Three spinless fermions in a lattice of four wells, in one dimension

Three spinless fermions (ħ = m = 1) move in the continuum between hard walls at x = ±4, in the potential v(x) = cos(πx). They have the Rydberg-dressed repulsion w(r) = 2/[1 + r⁶]. E is the lowest level, and E′ the second level.

Bounds, including those on one-particle levels, are rounded outwards (lower ones down, upper ones up). Gaps come from the printed numbers.

The lowest one-particle levels are:
orbital | free wavenumber | energy to first order in v | certified at least
1 | (1/8)π | 0.077 + 0 | −0.029
2 | (1/4)π | 0.308 + 0 | 0.178
3 | (3/8)π | 0.694 + 0 | 0.489
4 | (1/2)π | 1.234 − 0.500 | 0.709
5 | (5/8)π | 1.928 + 0 | 2.080
6 | (3/4)π | 2.776 + 0 | 2.851
Dropping w gives E ≥ −0.029 + 0.178 + 0.489 = 0.638.

A preliminary trial state gives E ≤ 0.89. Bazley's inequality w ≥ P[P(w + c)⁻¹P]⁻¹P − c holds for any projection P and shift c > 0. If P keeps the orbital products with energy under the cutoff 0.89 + 3c, all others stay at or above 0.89, and a finite matrix gives the bound. Projected singly, the pairs in the orbitals (1,2,3), even or odd under exchange, would trade means for harmonic means:
pair | number | ⟨w⟩ | 1/⟨1/(w + 0.05)⟩ − 0.05
(1,2) odd | 1 | 0.522 − 0.442 ≈ 0.080 | 0.013
(1,3) odd | 1 | 0.367 − 0.257 ≈ 0.110 | 0.017
(2,3) odd | 1 | 0.513 − 0.373 ≈ 0.140 | 0.018
First order is about 0.638 + 0.080 + 0.110 + 0.140 ≈ 0.968. The cutoff 1.04 keeps two states and gives 0.691. The best trial state's main configurations in the first eight orbitals have these uncertified weights.
orbitals | energy | in that matrix's lowest state | in the best trial state
(1,2,3) | −0.029 + 0.178 + 0.489 = 0.638 | 1.0000 | 0.9443
(1,3,4) | −0.029 + 0.489 + 0.709 = 1.169 | left out | 0.0425
(3,4,5) | 0.489 + 0.709 + 2.080 = 3.278 | left out | 0.0032
(1,4,5) | −0.029 + 0.709 + 2.080 = 2.760 | left out | 0.0030
(2,4,6) | 0.178 + 0.709 + 2.851 = 3.738 | left out | 0.0019
(2,3,5) | 0.178 + 0.489 + 2.080 = 2.747 | left out | 0.0012
(1,2,5) | −0.029 + 0.178 + 2.080 = 2.229 | left out | 0.0011
all others | – | under 0.0005 | 0.0028

Rayleigh–Ritz gives upper bounds, and gaps are relative to w's effect, 0.248.
c | cutoff | states | lower | upper | gap | time
0.05 | 1.04 | 2 | 0.69 | 0.97 | 113% | 30 ms
0.5 | 2.39 | 5 | 0.79 | 0.94 | 60% | 20 ms
1 | 3.89 | 15 | 0.857 | 0.898 | 17% | 30 ms
2 | 6.89 | 40 | 0.878 | 0.891 | 5.2% | 30 ms
5 | 15.89 | 174 | 0.88597 | 0.88652 | 0.22% | 40 ms
10 | 30.89 | 526 | 0.88630 | 0.88644 | 0.056% | 0.13 s
20 | 60.89 | 1585 | 0.8863921 | 0.8863976 | 0.0022% | 1.5 s
So 0.8863921 ≤ E ≤ 0.8863976. The trial state has ⟨Σw⟩ ≈ 0.187 and largest natural occupations 0.997, 0.993, 0.991, 0.009.

The same method encloses the other states.
state | bound without w | main orbitals and weight | lower | upper | minus E
second level | 0.858 | (1,2,4), 96% | 1.1968610 | 1.1968689 | [0.3104634, 0.3104768]
third level | 1.169 | (1,3,4), 93% | 1.504038 | 1.504058 | [0.6176404, 0.6176659]

Other repulsions give:
w | E | E′ − E
0.2/[1 + r⁶] | [0.67082, 0.67083] | [0.22887, 0.22889]
0.5/[1 + r⁶] | [0.71490, 0.71492] | [0.24221, 0.24226]
1/[1 + r⁶] | [0.77999, 0.78005] | [0.26499, 0.26513]
3/[1 + r⁶] | [0.97039, 0.97061] | [0.35281, 0.35338]